Bottom of the lowest band, from local energies, in an orthorhombic lattice with space group Pban

A particle in the infinite continuum has H = −∇² + V, where

V = −0.2 C₁ − 0.4 C₂ + 0.2 C₃
C₁ = cos z
C₂ = sin x sin y
C₃ = cos x sin 2y sin z

The coordinates are the phases bᵢ·r of the cell's reciprocal basis, so ∇² = ∂x² + 1.5∂y² + 2∂z², with energies in units of ħ²b₁²/2m. Reciprocal vectors G = (h, j, l) have integer entries, and |G|² = h² + 1.5j² + 2l². Bound the least energy E₀, which is measured from V's mean.

Bounds are rounded outwards (lower ones down, upper ones up). Percentages come from the printed numbers.

Term by term V ≥ −(0.2×1 + 0.4×1 + 0.2×1) = −0.8, and subdividing the cell proves V ≥ v = −0.601. To improve on E₀ ≥ −0.601, write H = (∇ + ∇S)†·(∇ + ∇S) + ε, with S real and periodic. Here ε = V + ∇²S − |∇S|² is the local energy of exp(−S). The first term is nonnegative and annihilates exp(−S), so min ε ≤ E₀ ≤ max ε (Barta).

Build S from C₁, C₂ and C₃. Each symmetrized wave C below has −∇²C = tC, so its coefficient in ∇Cᵢ·∇Cⱼ is that in CᵢCⱼ times (tᵢ + tⱼ − t)/2.

wave | t | size at most
C₁ | 2 | 1
C₂ | 2.5 | 1
C₃ | 9 | 1
C₄ = cos 2x | 4 | 1
C₅ = sin x sin y cos z | 4.5 | 1
C₆ = cos 2y | 6 | 1
C₇ = sin 2x cos y sin z | 7.5 | 1
C₈ = cos 2z | 8 | 1
C₉ = cos 2x cos 2y | 10 | 1
C₁₀ = cos 2x cos 2z | 12 | 1
C₁₁ = cos x sin 2y sin 2z | 15 | 1
C₁₂ = sin 2x cos 3y sin z | 19.5 | 1
C₁₃ = cos 4y | 24 | 1
C₁₄ = cos 2x cos 4y | 28 | 1
C₁₅ = cos 4y cos 2z | 32 | 1
C₁₆ = cos 2x cos 4y cos 2z | 36 | 1

C₁² = 1/2 + (1/2) C₈, so |∇C₁|² = 1 − C₈
C₁C₂ = C₅, so ∇C₁·∇C₂ = 0
C₁C₃ = (1/2) C₁₁, so ∇C₁·∇C₃ = −C₁₁
C₂² = 1/4 − (1/4) C₄ − (1/4) C₆ + (1/4) C₉, so |∇C₂|² = 5/8 − (1/8) C₄ + (1/8) C₆ − (5/8) C₉
C₂C₃ = (1/4) C₇ − (1/4) C₁₂, so ∇C₂·∇C₃ = (1/2) C₇ + C₁₂
C₃² = 1/8 + (1/8) C₄ − (1/8) C₈ − (1/8) C₁₀ − (1/8) C₁₃ − (1/8) C₁₄ + (1/8) C₁₅ + (1/8) C₁₆, so |∇C₃|² = 9/8 + (7/8) C₄ − (5/8) C₈ − (3/8) C₁₀ + (3/8) C₁₃ + (5/8) C₁₄ − (7/8) C₁₅ − (9/8) C₁₆

For S = s₁C₁ + s₂C₂ + s₃C₃, ε has mean −s₁² − 0.625 s₂² − 1.125 s₃², and its terms include C₁ times −0.2 − 2 s₁, C₂ times −0.4 − 2.5 s₂ and C₃ times 0.2 − 9 s₃.

The coefficients −0.1, −0.16 and 1/45 would make ∇²S cancel V. Tuned for a term-by-term estimate, S = −0.1 C₁ − 0.16 C₂ + 0.022 C₃ gives
ε = −0.0265445 + 0.002 C₃ + 0.0027765 C₄ − 0.0032 C₆ + 0.00352 C₇ + 0.0103025 C₈ + 0.016 C₉ + 0.0001815 C₁₀ − 0.0044 C₁₁ + 0.00704 C₁₂ − 0.0001815 C₁₃ − 0.0003025 C₁₄ + 0.0004235 C₁₅ + 0.0005445 C₁₆.
The waves add up to at most 0.05088 in size, so E₀ ≥ −0.0775.

Tuned for the true minimum, S = −0.096 C₁ − 0.15 C₂ + 0.023 C₃ gives
ε = −0.023873625 − 0.008 C₁ − 0.025 C₂ − 0.007 C₃ + 0.002349625 C₄ − 0.0028125 C₆ + 0.00345 C₇ + 0.009546625 C₈ + 0.0140625 C₉ + 0.000198375 C₁₀ − 0.004416 C₁₁ + 0.0069 C₁₂ − 0.000198375 C₁₃ − 0.000330625 C₁₄ + 0.000462875 C₁₅ + 0.000595125 C₁₆.
At (π/2, 0, π/2), ε ≈ −0.0522, and subdivision proves −0.0585 ≤ ε ≤ 0.034 everywhere.

Since min ε is concave in S, it can be maximized numerically, and then proved by subdivision. The listed waves join S in order of their terms' sizes in the last ε above. The shortfall is measured from the upper end of −0.0264628 ≤ E₀ ≤ −0.0264627, which Ritz's method and a Schur complement give in 452 fully symmetric functions (the ground state is positive, so it has that symmetry).

waves in S | rounded coefficients of C₁, C₂, C₃ | E₀ ≥ | relative shortfall | time
C₁, C₂ and C₃ | −0.096, −0.15, 0.023 | −0.0582 | 120% | 0.1 s
+ C₈, C₉ | −0.099, −0.16, 0.022 | −0.0375 | 42% | 0.2 s
+ C₇, C₁₁, C₁₂ | −0.100, −0.16, 0.022 | −0.0309 | 17% | 0.3 s
+ C₄, C₅, C₆, C₁₀, C₁₃, C₁₄, C₁₅, C₁₆ | −0.100, −0.16, 0.022 | −0.0278 | 5.1% | 0.6 s
+ 16 more from the previous row's ε | −0.100, −0.16, 0.022 | −0.026533 | 0.27% | 1.2 s

Add one wave to C₁, C₂ and C₃ and optimize again, for six of the 13 others. C₆ with a rounded coefficient of −0.00098 gives E₀ ≥ −0.0533 (removing 15% of the shortfall), C₇ with 0.0015 gives −0.0566 (5.0%), C₈ with 0.0013 gives −0.0488 (30%), C₉ with 0.0016 gives −0.0493 (28%) and C₁₂ with 0.00061 gives −0.0566 (5.0%). C₁₁ removes little or nothing.

Second-order perturbation theory gives −0.2²×(1/2)/2 − 0.4²×(1/4)/2.5 − 0.2²×(1/8)/9 ≈ −0.026556, which is provably too low, by about 0.35% of |E₀|.